A parabolic quantum dot with Rashba coupling in a magnetic field

An electron in the continuum plane has H = ½π² + ½r² + ½(σ_xπ_y − σ_yπ_x), with π = p + 0.75(−y, x) for a field B = 1.5, Pauli matrices σ and ħ = m = e = 1. Enclose E, the lowest level with J = L_z + σ_z/2 = 3/2.

Bounds, including intermediate ones, are rounded outwards (lower ones down, upper ones up). Relative gaps and percentages come from the printed numbers.

The Fock–Darwin frequencies are Ω = √(1 + 0.5625) = 1.25 and Ω ± B/2 = 2 and 0.5. With n₊ and n₋ circular quanta, L_z = n₊ − n₋ and the energy is 1.25 + 2n₊ + ½n₋. The coupling raises n₊ while turning ↑ to ↓, with the squared element (0.5·2)²(n₊ + 1)/1.25 = 0.8(n₊ + 1), and raises n₋ while turning ↓ to ↑, with 0.05(n₋ + 1). The sector is a chain with energies aᵢ and bonds bᵢ from i to i + 1:
i | n₊, n₋, spin | aᵢ | bᵢ²
0 | 1, 0, ↑ | 3.25 | 1.6
1 | 2, 0, ↓ | 5.25 | 0.05
2 | 2, 1, ↑ | 5.75 | 2.4
3 | 3, 1, ↓ | 7.75 | 0.1
4 | 3, 2, ↑ | 8.25 | 3.2
5 | 4, 2, ↓ | 10.25 | 0.15
6 | 4, 3, ↑ | 10.75 | 4
7 | 5, 3, ↓ | 12.75 | 0.2

Read as a gauge field, the coupling costs 0.25, and the diamagnetic inequality gives H ≥ 1 − 0.25 = 0.75. Completing a square on each mode instead leaves 1.25 − 0.4 for ↑ and 1.25 − 0.1 for ↓, so H ≥ 0.85.

Cutting the chain gives upper bounds. For lower bounds, Cauchy–Schwarz trades each bond b of the tail for shifts −w and −b²/w of its two sites. If the tail then stays above ε, there are at most as many levels below ε as negative pivots dᵢ = aᵢ − ε − bᵢ²/dᵢ₊₁.

Keep 3 sites, with w alternating between 0.48 and 0.02 from b₂ on. Site 3 becomes 7.75 − 0.02 − 2.4/0.48 ≥ 2.73000, and site 4 becomes 8.25 − 0.48 − 0.1/0.02 ≥ 2.77000. Every two sites these rise by 0.83 and 0. At ε = 2.63392:
  d₂ = 3.11608 − 0.48 ≈ 2.63608
  d₁ = 2.61608 − 0.05/2.63608 ≈ 2.597112
  d₀ = 0.61608 − 1.6/2.597112 ≈ 0.000011
With no negative pivots, E ≥ 2.63392. The plain cut at ε = 2.63449 has
  d₂ = 3.11551
  d₁ = 2.61551 − 0.05/3.11551 ≈ 2.59946126
  d₀ = 0.61551 − 1.6/2.59946126 ≈ −0.0000022
With one negative pivot, E ≤ 2.63449.

Keep 6 sites, with w alternating between 0.02 and 0.4 from b₅ on. Site 6 becomes 10.75 − 0.4 − 0.15/0.02 ≥ 2.85000000000, and site 7 becomes 12.75 − 0.02 − 4/0.4 ≥ 2.73000000000. Every two sites these rise by 0 and 0.50. At ε = 2.63394154043:
  d₅ = 7.61605845957 − 0.02 ≈ 7.5960585
  d₄ = 5.61605845957 − 3.2/7.5960585 ≈ 5.19478735
  d₃ = 5.11605845957 − 0.1/5.19478735 ≈ 5.0968083934
  d₂ = 3.11605845957 − 2.4/5.0968083934 ≈ 2.6451755433
  d₁ = 2.61605845957 − 0.05/2.6451755433 ≈ 2.597156122397
  d₀ = 0.61605845957 − 1.6/2.597156122397 ≈ 0.000000000010
With no negative pivots, E ≥ 2.63394154043. The plain cut at ε = 2.63394154096 has
  d₅ = 7.61605845904
  d₄ = 5.61605845904 − 3.2/7.61605846 ≈ 5.195893617
  d₃ = 5.11605845904 − 0.1/5.195893617 ≈ 5.09681249148
  d₂ = 3.11605845904 − 2.4/5.09681249148 ≈ 2.645175921373
  d₁ = 2.61605845904 − 0.05/2.645175921373 ≈ 2.5971561245692
  d₀ = 0.61605845904 − 1.6/2.5971561245692 ≈ −0.0000000000045
With one negative pivot, E ≤ 2.63394154096.

In exact arithmetic, with gaps relative to the oscillator energy 1.25:
sites | first w | lower | upper | relative gap | seconds
1 | 0.62 | 2.62 | 3.26 | 0.51 | 0.04
2 | 0.02 | 2.6337 | 2.6376 | 0.0031 | 0.04
3 | 0.48 | 2.63392 | 2.63449 | 4.6e-4 | 0.04
4 | 0.02 | 2.6339414 | 2.6339440 | 2.1e-6 | 0.04
5 | 0.43 | 2.63394153 | 2.63394173 | 1.6e-7 | 0.04
6 | 0.02 | 2.63394154043 | 2.63394154096 | 4.2e-10 | 0.04

The eigenstate's weights on sites 0 to 5 are about 0.8070, 0.1914, 0.0014, 1.3e-4, 4.7e-7 and 2.6e-8 (uncertified). They give ⟨σ_z⟩ ≈ 0.617. Second-order perturbation theory from site 0 gives 3.25 − 1.6/2 ≈ 2.450, which is below the best lower bound by 15% of 1.25.

The lowest level at six values of J:
J | without the coupling | lower | upper
3/2 | 3.25 | 2.63394 | 2.63395
1/2 | 1.25 | 0.90580 | 0.90581
−1/2 | 1.25 | 1.10316 | 1.10317
−3/2 | 1.75 | 1.51885 | 1.51886
−5/2 | 2.25 | 1.95261 | 1.95262
−7/2 | 2.75 | 2.39616 | 2.39617
Of these, J = 1/2 is the lowest. Any other J has n₊ ≥ 2 or n₋ ≥ 4, so its quanta carry at least 2. Completing squares with a share 0.45 of that energy absorbs the coupling, and leaves at least 1.25 + 0.55·2 + min(−0.4/0.45, −0.1/0.45) ≥ 1.461, so J = 1/2 is the ground state.